A band-filling lower bound for the Hubbard model on the simple cubic lattice at n = 1/3

Spin-½ electrons move on an infinite three-dimensional lattice. The bond vectors, in the lattice basis, are (1,0,0), (0,1,0), (0,0,1). Each site has six bonds.

  H = −Σ_bonds t T_ij + Σ_sites U d_i,

with T_ij = Σ_σ (c†_iσ c_jσ + h.c.), n_i = n_i↑ + n_i↓ and d_i = n_i↑ n_i↓. Here t = 1 and U = 4. There are n = 1/3 electrons per site, and e is the ground-state energy per site. How well does Pauli's principle for the Hubbard operators bound e?

Bounds are rounded outwards (lower ones down, upper ones up). Gaps come from the printed numbers.

All sites are equivalent, so a ground state averaged over lattice symmetries and spin rotations has ⟨n_iσ⟩ = 1/6. Split c_σ into ξ_σ = c_σ(1 − n_−σ) and η_σ = c_σ n_−σ. Their mean anticommutators are 5/6 and 1/6, with no cross term. On a site Σ_σ η†η = 2d and ξ†η = 0, so for any μ and λ, H − μN is a quadratic form in (ξ, η). Each level ε of the hopping matrix gives it the block [[ε − μ, ε − λ], [ε − λ, ε − μ + 2]]. Since 0 ≤ A†A ≤ {A, A†} for any sum A of these operators, the matching block of occupations lies between 0 and diag(5/6, 1/6). Its least energy f is the sum of the negative eigenvalues of that diagonal matrix times the form's block. They solve E² − τE + D = 0, with τ the product's trace and D its determinant. With both spins,
  e ≥ (1/3)μ + 2 avg f(ε),
where avg is the mean over the levels.

The band is ε = −2 cos k₁ − 2 cos k₂ − 2 cos k₃. Let w sum the products of t over the walks of j steps from the origin to each site. By j:
    1: 1 on (−1,0,0), (0,−1,0), (0,0,−1), (0,0,1), (0,1,0), (1,0,0). Σw² = 6.
    2: 6 on (0,0,0); 2 on (−1,−1,0), (−1,0,−1), (−1,0,1), (−1,1,0), (0,−1,−1), (0,−1,1), (0,1,−1), (0,1,1), (1,−1,0), (1,0,−1), (1,0,1), (1,1,0); 1 on (−2,0,0), (0,−2,0), (0,0,−2), (0,0,2), (0,2,0), (2,0,0). Σw² = 90.
    3: 15 on 6 sites; 6 on 8 sites; 3 on 24 sites; 1 on 6 sites. Σw² = 1860.
    4: 90 on (0,0,0); 48 on 12 sites; 28 on 6 sites; 12 on 24 sites; 6 on 12 sites; 4 on 24 sites; 1 on 6 sites. Σw² = 44730.
    5: 310 on 6 sites; 180 on 8 sites; 110 on 24 sites; 45 on 6 sites; 30 on 24 sites; 20 on 24 sites; 10 on 24 sites; 5 on 24 sites; 1 on 6 sites. Σw² = 1172556.
    6: 1860 on (0,0,0); 1200 on 12 sites; 795 on 6 sites; 480 on 24 sites; 300 on 12 sites; 210 on 24 sites; 90 on 8 sites; 66 on 6 sites; 60 on 48 sites; 30 on 24 sites; 20 on 12 sites; 15 on 24 sites; 6 on 24 sites; 1 on 6 sites. Σw² = 32496156.
The moment M_j = avg ε^j is (−1)^j w at the start, and M_2j = Σw². So M_2 = 6, M_4 = 90, M_6 = 1860 and M_8 = 44730, and odd ones vanish.

A site's |t| add up to 6, so x = ε/6 lies in [−1, 1], and any polynomial p(x) ≤ f there gives a bound. It suffices that p ≤ 0, p ≤ τ and p² − τp + D ≥ 0, which exact root isolation confirms. The mean of x^j is M_j/6^j, shown rounded where it is long.
  μ = −2, λ = −2.8: τ = ε + 7/3, D = (1/18)ε + 1/45, p = −2.701x² + 0.977x − 0.089, and −2/3 + 2(−0.089 − 2.701 × 1/6) gives e ≥ −1.7450.
  μ = −2.6, λ = −3.5: τ = ε + 44/15, D = (1/36)ε − 29/720, p = −1.604x⁴ + 1.935x³ − 0.601x² + 0.035x − 0.015, and −13/15 + 2(−0.015 − 0.601 × 1/6 − 1.604 × 5/72) gives e ≥ −1.3198.
  μ = −2.4, λ = −3.2: τ = ε + 41/15, D = (1/18)ε + 2/45, p = 2.868x⁶ − 1.419x⁵ − 4.283x⁴ + 3.227x³ − 0.255x² − 0.131x − 0.008, and −0.8 + 2(−0.008 − 0.255 × 1/6 − 4.283 × 5/72 + 2.868 × 0.039866) gives e ≥ −1.2672.
For the last, with each entry rounded from its exact value:
ε | τ | D | roots | f | p
−6 | −3.267 | −0.289 | −3.353, 0.086 | −3.353 | −3.355
−4.5 | −1.767 | −0.206 | −1.876, 0.110 | −1.876 | −1.923
−3 | −0.267 | −0.122 | −0.507, 0.241 | −0.507 | −0.588
−1.5 | 1.233 | −0.039 | −0.031, 1.264 | −0.031 | −0.056
0 | 2.733 | 0.044 | 0.016, 2.717 | 0 | −0.008
1.5 | 4.233 | 0.128 | 0.030, 4.203 | 0 | −0.024
3 | 5.733 | 0.211 | 0.037, 5.696 | 0 | −0.001
4.5 | 7.233 | 0.294 | 0.041, 7.192 | 0 | −0.070
6 | 8.733 | 0.378 | 0.043, 8.690 | 0 | −0.001

Upper bounds come from trial states. Uncorrelated sites, filled at random so as to minimize just the on-site terms, have energy 0. A Hartree–Fock state with no appreciable local spins and about equal densities on all sites gives e ≤ −1.1121. Separate rods holding 2/3 of the bonds, in matrix-product states of bond dimension 50, give e ≤ −0.8960. A gap is the distance from a lower bound to −1.1121, relative to the energy 1.1121 gained over the uncorrelated sites.

Higher degrees use longer walks:
highest degree allowed | μ | λ | lower bound | gap | seconds
2 | −2 | −2.8 | −1.7450 | 57% | 0.2
4 | −2.6 | −3.5 | −1.3198 | 19% | 0.2
6 | −2.4 | −3.2 | −1.2672 | 14% | 0.2
8 | −2.28 | −3.06 | −1.2394 | 11% | 0.2
12 | −2.35 | −3.08 | −1.2067 | 8.5% | 0.4
16 | −2.31 | −3 | −1.1987 | 7.8% | 0.5
24 | −2.29 | −2.92 | −1.1914 | 7.1% | 0.8

Bounding the two parts of H separately gives −1.2377 for the free band (at degree 24) and 0 for the on-site term, a gap of 11%. With λ = μ, so that no multiple of ξ†η = 0 is added to H − μ Σ c†c, degree 24 gives −1.2237 in place of −1.1914.

Anderson's bound instead spreads one cell of H − μN over equivalent terms of an operator h on the sites 001 010 011 012 021 111, numbered from 1, and takes its lowest level over all particle numbers. Sites are named by position, so 100 is the site at (1,0,0). The best weights, at μ = −1.93, round to
  h = −3(T_13 + T_23 + T_34 + T_35 + T_36)/5 + 1.73(d_1 + d_2 + d_4 + d_5 + d_6)/5 + 2.27 d_3 − 0.17(n_1 + n_2 + n_4 + n_5 + n_6)/5 + 2.1 n_3.
With 0, 1, 2, … electrons the lowest levels are about 0.00, −0.68, −1.267, −1.258, −1.255, −1.240, −1.17, −0.87, −0.57, −0.27, 0.03, 3.09, 7.86. The proved minimum gives e ≥ −1.2671 − 1.93 × 1/3 ≥ −1.9105.
Below, U varies, and new upper bounds are from mean-field states.
U | separate parts | degree 24 | cluster | upper bound
1 | −1.2377 | −1.2165 | −1.9738 | −1.1963
2 | −1.2377 | −1.2038 | −1.9504 | −1.1681
4 | −1.2377 | −1.1914 | −1.9105 | −1.1121
8 | −1.2377 | −1.1843 | −1.8513 | −1.0018
16 | −1.2377 | −1.1773 | −1.7800 | −0.9043
The cluster never beats the degree-24 bound here.

Result: −1.1914 ≤ e ≤ −1.1121, a gap of 7.1%. The lower bound comes from band filling at degree 24, by a separate certificate that is not shown.